An electron in a layer with an electric field and a magnetic field: hypervirial bounds

In effective atomic units, H = −½ d²/dz² + ½z + 0.125z² acts in the 1D continuum region 0 < z < 3, with ψ = 0 on both walls. The electric force is 0.5, towards the left wall. A magnetic field B = 0.5 lies in the plane of the walls, and the momentum along them centres its parabola at z = 0. Use moments of the density to locate E, the lowest level, and its force on the wall at z = R = 3, meaning −∂E/∂R at fixed potential.

Bounds, including intermediate ones, are rounded outwards (lower ones down, upper ones up), and the e at which the search starts is rounded down. Gaps come from the printed numbers.

With z = 3x and e = 18E, u = ψ obeys −u″ + Qu = eu, where Q = 27x + (81/4)x². Let ∫u² dx = 1 and w = u′(1)². For g(0) = 0, the commutator with g∂ + ∂g gives ⟨Dg⟩ = g(1)w, where Dg = ½g‴ + 2(e − Q)g′ − Q′g. So
  g = x: w = 2e − 81⟨x⟩ − 81⟨x²⟩
  g = x²: w = 4e⟨x⟩ − 135⟨x²⟩ − (243/2)⟨x³⟩
  g = x³: w = 6e⟨x²⟩ + 3 − 189⟨x³⟩ − 162⟨x⁴⟩
  g = x⁴: w = 8e⟨x³⟩ + 12⟨x⟩ − 243⟨x⁴⟩ − (405/2)⟨x⁵⟩
  g = x⁵: w = 10e⟨x⁴⟩ + 30⟨x²⟩ − 297⟨x⁵⟩ − 243⟨x⁶⟩
  g = x⁶: w = 12e⟨x⁵⟩ + 60⟨x³⟩ − 351⟨x⁶⟩ − (567/2)⟨x⁷⟩
  g = x⁷: w = 14e⟨x⁶⟩ + 105⟨x⁴⟩ − 405⟨x⁷⟩ − 324⟨x⁸⟩
  g = x⁸: w = 16e⟨x⁷⟩ + 168⟨x⁵⟩ − 459⟨x⁸⟩ − (729/2)⟨x⁹⟩
If Dg > 0 inside and g(1) ≤ 0, the two sides have opposite signs, so no level has that e. Dg is linear in e, so checking two energies excludes all between. The windows below are placed knowing the levels, from local-energy bounds.

Since ½z + 0.125z² ≥ 0, and the lowest level without it is at least 0.5483, E ≥ 0.5483. The search therefore starts at e = 9.

g = x − 6x² + 9x³ − 5x⁴ has g(1) = −1 and
  Dg = e(2 − 24x + 54x² − 40x³) + 27 − 141x + 729x² − 972x³ − 243x⁴ + (2025/2)x⁵.
At e = 9 that is 45 − 357x + 1215x² − 1332x³ − 243x⁴ + (2025/2)x⁵, which stays above 10 on 0 < x < 1, coming closest near x = 0.24.
At e = 17 that is 61 − 549x + 1647x² − 1652x³ − 243x⁴ + (2025/2)x⁵, which stays above 0.36 on 0 < x < 1, coming closest near x = 0.29.
This excludes 9 ≤ e ≤ 17.

g = 7x − 19x² − 79x³ + 298x⁴ − 333x⁵ + 126x⁶ has g(1) = 0 and
  Dg = e(14 − 76x − 474x² + 2384x³ − 3330x⁴ + 1512x⁵) − 237 + 3009x − 7992x² + (49599/2)x³ − 59616x⁴ + 38556x⁵ + 36693x⁶ − 35721x⁷.
At e = 17 that is 1 + 1717x − 16050x² + (130655/2)x³ − 116226x⁴ + 64260x⁵ + 36693x⁶ − 35721x⁷, which stays above 0.9 on 0 < x < 1, coming closest near x = 0.
At e = 23 that is 85 + 1261x − 18894x² + (159263/2)x³ − 136206x⁴ + 73332x⁵ + 36693x⁶ − 35721x⁷, which stays above 0.38 on 0 < x < 1, coming closest near x = 0.63.
This excludes 17 ≤ e ≤ 23.

g = x − 74x² + 403x³ − 620x⁴ − 131x⁵ + 1189x⁶ − 1086x⁷ + 318x⁸ has g(1) = 0 and
  Dg = e(2 − 296x + 2418x² − 4960x³ − 1310x⁴ + 14268x⁵ − 15204x⁶ + 5088x⁷) + 1209 − 7521x + 5979x² + 4164x³ − 28656x⁴ + 217881x⁵ − 385506x⁶ + (205497/2)x⁷ + 205902x⁸ − 115911x⁹.
At e = 35 that is 1279 − 17881x + 90609x² − 169436x³ − 74506x⁴ + 717261x⁵ − 917646x⁶ + (561657/2)x⁷ + 205902x⁸ − 115911x⁹, which stays above 2.6 on 0 < x < 1, coming closest near x = 0.50.
At e = 42 that is 1293 − 19953x + 107535x² − 204156x³ − 83676x⁴ + 817137x⁵ − 1024074x⁶ + (632889/2)x⁷ + 205902x⁸ − 115911x⁹, which stays above 1.5 on 0 < x < 1, coming closest near x = 0.61.
This excludes 35 ≤ e ≤ 42.

Local-energy bounds show that the lowest level is the only one between e = 23 and 35, with the next Δ ≈ 33.2 higher. For each degree of g, linear programs extend chains of excluded windows inwards from those two values until the steps become small, each aimed part of the way to the known level and checked exactly. On what is left, any g with g(1) = 1 puts w between the extremes of Dg.
degree | new windows | e ≥ | e ≤ | gap/Δ | w ≥ | w ≤ | seconds
4 | 0 | 23 | 35 | 0.36 | 0 | 15 | 0.05
6 | 3 | 23 | 35 | 0.36 | 0 | 11 | 0.1
8 | 11 | 24.4 | 28.1 | 0.11 | 1.8 | 5.9 | 0.3
10 | 14 | 26.70 | 27.08 | 0.011 | 4.72 | 4.95 | 0.4
12 | 13 | 26.828 | 26.846 | 5.4e-4 | 4.808 | 4.826 | 0.4
14 | 13 | 26.8372 | 26.8387 | 4.5e-5 | 4.8179 | 4.8195 | 0.6
The best of these give 1.490955 ≤ E ≤ 1.491039, and the force w/(2R³) = w/54 lies between 0.089220 and 0.089250.

The eigenfunction has e ≈ 26.838, ⟨x⟩ ≈ 0.4082 and ⟨x²⟩ ≈ 0.1950 (uncertified), so the first relation reads w ≈ 53.676 − 33.064 − 15.795 ≈ 4.82.